30 spins with all-to-all anisotropic exchange: bounds from sums of squares

30 spins ½ in a fully symmetric state have ferromagnetic couplings along x and antiferromagnetic ones along y, in a field (0, 0, 15). On the 31 states of S = 15, with [S_x, S_y] = iS_z,
H = −3 S_x² + S_y² − 15 S_z.
Bound the lowest eigenvalue E.

Bounds are rounded outwards (lower ones down, upper ones up). Gaps and percentages come from the printed numbers, unless stated otherwise.

A coherent state along the unit vector n has ⟨S_x²⟩ = 217.5 n_x² + 7.5, so ⟨H⟩ = −652.5 n_x² + 217.5 n_y² − 225 n_z − 15. At n = (√0.970416, 0, 0.172), E ≤ −686.896. At the unrounded minimum the curvatures of ⟨H⟩/S are 84.41 and 116.0, so harmonic fluctuations would lower its −686.8966 by (√116.0 − √84.41)²/4, to −687.5229 (uncertified). With m the projection on the unrounded best n, the states m = 14 and 13 lie 100 and 194 above m = 15, and |⟨15|H|13⟩| ≈ 11.4. Mixing m ≥ 13 gives E ≤ −687.5608, m ≥ 11 gives E ≤ −687.5688 and m ≥ 7 gives E ≤ −687.5690.

Berezin–Lieb. H is an integral over coherent-state projectors, which resolve the identity, of a function found by S_x → 16 n_x and S_x² → 16·16.5 n_x² − 8. So E is at least that function's minimum on the sphere. The function is −792 n_x² + 264 n_y² − 240 n_z + 16. Adding 792 (n² − 1) and completing squares, E ≥ 16 − 792 − 120²/792 ≥ −794.182.

Real squares. Adding 3 times the Casimir S_x² + S_y² + S_z² = 240 gives H + 720 = 4 S_y² + 3 S_z² − 15 S_z. Completing each square, E ≥ −720 − 7.5²/3 ≥ −738.750. Equality would need the sharp values S_y = 0 and S_z = 2.5, against ΔS_x ΔS_y ≥ |⟨S_z⟩|/2 = 1.25.

Complex squares are positive too, and bring in the commutators:
A = 0.0001 S_x + 0.02 iS_y, A†A = 0.00000001 S_x² + 0.0004 S_y² − 0.000002 S_z,
B = 3.0001 S_z − 7.49, B†B = 9.00060001 S_z² − 44.941498 S_z + 56.1001.
With 3.0001 times the Casimir,
H + 720.024 = 0.0001 S_x² + 4.0001 S_y² + 3.0001 S_z² − 15 S_z = A†A/0.0001 + B†B/3.0001 + r S_y² − 7.49²/3.0001,
where r = 4.0001 − 0.02²/0.0001 ≈ 0.00010 > 0. So E ≥ −720.024 − 7.49²/3.0001 ≥ −738.724.

Diagonalization gives E ≤ −687.569021, which is about 0.672 below the best coherent state's −686.8966. Gaps are shares of that 0.672. The ground state's unrounded moments give ⟨A†A/0.0001⟩ ≈ 25, ⟨B†B/3.0001⟩ ≈ 26 and ⟨r S_y²⟩ ≈ 0.00064. The harmonic estimate is too high by 6.9%. The best sums of squares of polynomials of degree d in the spin give these bounds, beside the (uncertified) moments of their dual solutions. Each row has its own certificate, which isn't printed, so d = 1 can beat the rounded squares above.
d | operators | E ≥ | gap | ⟨S_x²⟩ | ⟨S_y²⟩ | ⟨S_z²⟩ | ⟨S_z⟩ | time
1 | 4 | −738.723302 | 7612% | 233.76 | 0.01 | 6.23 | 2.50 | 20 ms
2 | 9 | −687.639081 | 10% | 218.26 | 6.25 | 15.49 | 2.61 | 50 ms
3 | 16 | −687.569080 | 0.0088% | 218.30 | 6.36 | 15.35 | 2.60 | 0.2 s
exact | – | −687.569022 | – | 218.30 | 6.36 | 15.35 | 2.60 | –

For other spins, with the linear terms multiplied by S/15, the energy, that scale and each method's gap are below. The row S = 15 uses the figures above, and the others unrounded ones.
S | E ≤ | scale | Berezin–Lieb | real squares | d = 1 | d = 2
7/2 | −36.425 | 0.235 | 11713% | 5046% | 5037% | 36%
15/2 | −170.377 | 0.355 | 15486% | 7190% | 7183% | 23%
15 | −687.569 | 0.672 | 15865% | 7616% | 7612% | 10%
30 | −2762.582 | 1.31 | 15993% | 7810% | 7808% | 5.0%
60 | −11075.112 | 2.59 | 16052% | 7907% | 7906% | 2.4%